Local energies for Rydberg atoms with blockade on an open chain of six sites

The bonds ⟨ij⟩ are 1–2, 2–3, 3–4, 4–5, 5–6. Each atom is 0 or 1 (excited, at energy δ), and bonded atoms are never both excited. Each allowed flip has amplitude −g. Enclose the lowest eigenvalue E₀ for
  (a) g = 1; δ = 0 on sites 1, 6 and 4 elsewhere
  (b) g = 2 on sites 2, 5 and 3 elsewhere; δ = −6 on sites 3, 4 and 2 elsewhere

Bounds are rounded outwards (lower ones down, upper ones up). Percentages come from the rounded numbers as printed.

(a) No off-diagonal element is positive, so by Perron–Frobenius some ground state is nonnegative and has every symmetry. Up to the site permutation (1 6)(2 5)(3 4), the amplitudes (with their weights) are ψ₁ on 000000 (1), ψ₂ on 100000 (2), ψ₃ on 010000 (2), ψ₄ on 001000 (2), ψ₅ on 101000 (2), ψ₆ on 100100 (2), ψ₇ on 100010 (2), ψ₈ on 100001 (1), ψ₉ on 010100 (2), ψ₁₀ on 010010 (1), ψ₁₁ on 101010 (2), ψ₁₂ on 101001 (2). The weight w counts the configurations that share an amplitude. H is symmetric for the squared norm Σ wψ², and ⟨H⟩ = Σ wψ(Hψ)/Σ wψ². On the amplitudes, H acts as
  (Hψ)₁ = −2ψ₂ − 2ψ₃ − 2ψ₄
  (Hψ)₂ = −ψ₁ − ψ₅ − ψ₆ − ψ₇ − ψ₈
  (Hψ)₃ = −ψ₁ + 4ψ₃ − ψ₇ − ψ₉ − ψ₁₀
  (Hψ)₄ = −ψ₁ + 4ψ₄ − ψ₅ − ψ₆ − ψ₉
  (Hψ)₅ = −ψ₂ − ψ₄ + 4ψ₅ − ψ₁₁ − ψ₁₂
  (Hψ)₆ = −ψ₂ − ψ₄ + 4ψ₆ − ψ₁₂
  (Hψ)₇ = −ψ₂ − ψ₃ + 4ψ₇ − ψ₁₁
  (Hψ)₈ = −2ψ₂ − 2ψ₁₂
  (Hψ)₉ = −ψ₃ − ψ₄ + 8ψ₉ − ψ₁₁
  (Hψ)₁₀ = −2ψ₃ + 8ψ₁₀
  (Hψ)₁₁ = −ψ₅ − ψ₇ − ψ₉ + 8ψ₁₁
  (Hψ)₁₂ = −ψ₅ − ψ₆ − ψ₈ + 4ψ₁₂
The row sums are −6, −5, 0, 0, 0, 1, 1, −4, 5, 6, 5, 1, so E₀ ≥ −6 (Gershgorin).

For any positive ψ, the lowest level is a weighted average of the entry-by-entry ratios Hψ/ψ, as the overlap of ψ with that nonnegative ground state shows. So the least ratio is a lower bound (Barta), while ⟨H⟩ is an upper bound. ψ = (4, 4, 1, 1, 1, 1, 1, 4, 1, 1, 1, 1) gives Hψ = (−12, −11, −3, −3, −3, −2, −2, −10, 5, 6, 5, −2), with ratios −3, −2.75, −3, −3, −3, −2, −2, −2.5, 5, 6, 5, −2. The least gives E₀ ≥ −3, and ⟨H⟩ = (−48 − 88 − 6 − 6 − 6 − 4 − 4 − 40 + 10 + 6 + 10 − 4)/(16 + 32 + 2 + 2 + 2 + 2 + 2 + 16 + 2 + 1 + 2 + 2) = −20/9 ≤ −2.2222.

ψ = (20, 18, 4, 5, 5, 4, 4, 16, 1, 1, 1, 4) gives Hψ = (−54, −49, −10, −10, −8, −11, −7, −44, −2, 0, −2, −9), with ratios of about −2.7, −2.72, −2.5, −2, −1.6, −2.75, −1.75, −2.75, −2, 0, −2, −2.25. The least gives E₀ ≥ −11/4 = −2.75, and ⟨H⟩ = (−1080 − 1764 − 80 − 100 − 80 − 88 − 56 − 704 − 4 − 4 − 72)/(400 + 648 + 32 + 50 + 50 + 32 + 32 + 256 + 2 + 1 + 2 + 32) = −4032/1537 ≤ −2.6232.

Hence −2.75 ≤ E₀ ≤ −2.6232, a gap of 4.8% of the trial energy's depth below the best unsymmetrized configuration (at 0). Numerically (uncertified) E₀ ≈ −2.6376, so the lower bound has 89% of the slack.

(b) Now
  (Hψ)₁ = −6ψ₂ − 4ψ₃ − 6ψ₄
  (Hψ)₂ = −3ψ₁ + 2ψ₂ − 3ψ₅ − 3ψ₆ − 2ψ₇ − 3ψ₈
  (Hψ)₃ = −2ψ₁ + 2ψ₃ − 3ψ₇ − 3ψ₉ − 2ψ₁₀
  (Hψ)₄ = −3ψ₁ − 6ψ₄ − 3ψ₅ − 3ψ₆ − 2ψ₉
  (Hψ)₅ = −3ψ₂ − 3ψ₄ − 4ψ₅ − 2ψ₁₁ − 3ψ₁₂
  (Hψ)₆ = −3ψ₂ − 3ψ₄ − 4ψ₆ − 3ψ₁₂
  (Hψ)₇ = −2ψ₂ − 3ψ₃ + 4ψ₇ − 3ψ₁₁
  (Hψ)₈ = −6ψ₂ + 4ψ₈ − 6ψ₁₂
  (Hψ)₉ = −3ψ₃ − 2ψ₄ − 4ψ₉ − 3ψ₁₁
  (Hψ)₁₀ = −4ψ₃ + 4ψ₁₀
  (Hψ)₁₁ = −2ψ₅ − 3ψ₇ − 3ψ₉ − 2ψ₁₁
  (Hψ)₁₂ = −3ψ₅ − 3ψ₆ − 3ψ₈ − 2ψ₁₂
The row sums are −16, −12, −8, −17, −15, −13, −4, −8, −12, 0, −10, −11, so E₀ ≥ −17.

ψ = (5, 3, 2, 6, 4, 4, 1, 2, 3, 1, 2, 3) gives Hψ = (−62, −41, −20, −81, −56, −52, −14, −28, −36, −4, −24, −36), with ratios of about −12.4, −13.67, −10, −13.5, −14, −13, −14, −14, −12, −4, −12, −12. The least gives E₀ ≥ −14, and ⟨H⟩ = (−310 − 246 − 80 − 972 − 448 − 416 − 28 − 56 − 216 − 4 − 96 − 216)/(25 + 18 + 8 + 72 + 32 + 32 + 2 + 4 + 18 + 1 + 8 + 18) = −1544/119 ≤ −12.9747.

ψ = (14, 10, 4, 18, 13, 12, 3, 7, 7, 1, 5, 9) gives Hψ = (−184, −124, −52, −239, −173, −159, −35, −86, −91, −12, −66, −114), with ratios of about −13.14, −12.4, −13, −13.28, −13.31, −13.25, −11.67, −12.29, −13, −12, −13.2, −12.67. The least gives E₀ ≥ −173/13 ≥ −13.3077, and ⟨H⟩ = (−2576 − 2480 − 416 − 8604 − 4498 − 3816 − 210 − 602 − 1274 − 12 − 660 − 2052)/(196 + 200 + 32 + 648 + 338 + 288 + 18 + 49 + 98 + 1 + 50 + 162) = −170/13 ≤ −13.0769.

Hence −13.3077 ≤ E₀ ≤ −13.0769, a gap of 3.3% of the trial energy's depth below the best unsymmetrized configuration (at −6). Numerically E₀ ≈ −13.0884, so the lower bound has 95% of the slack.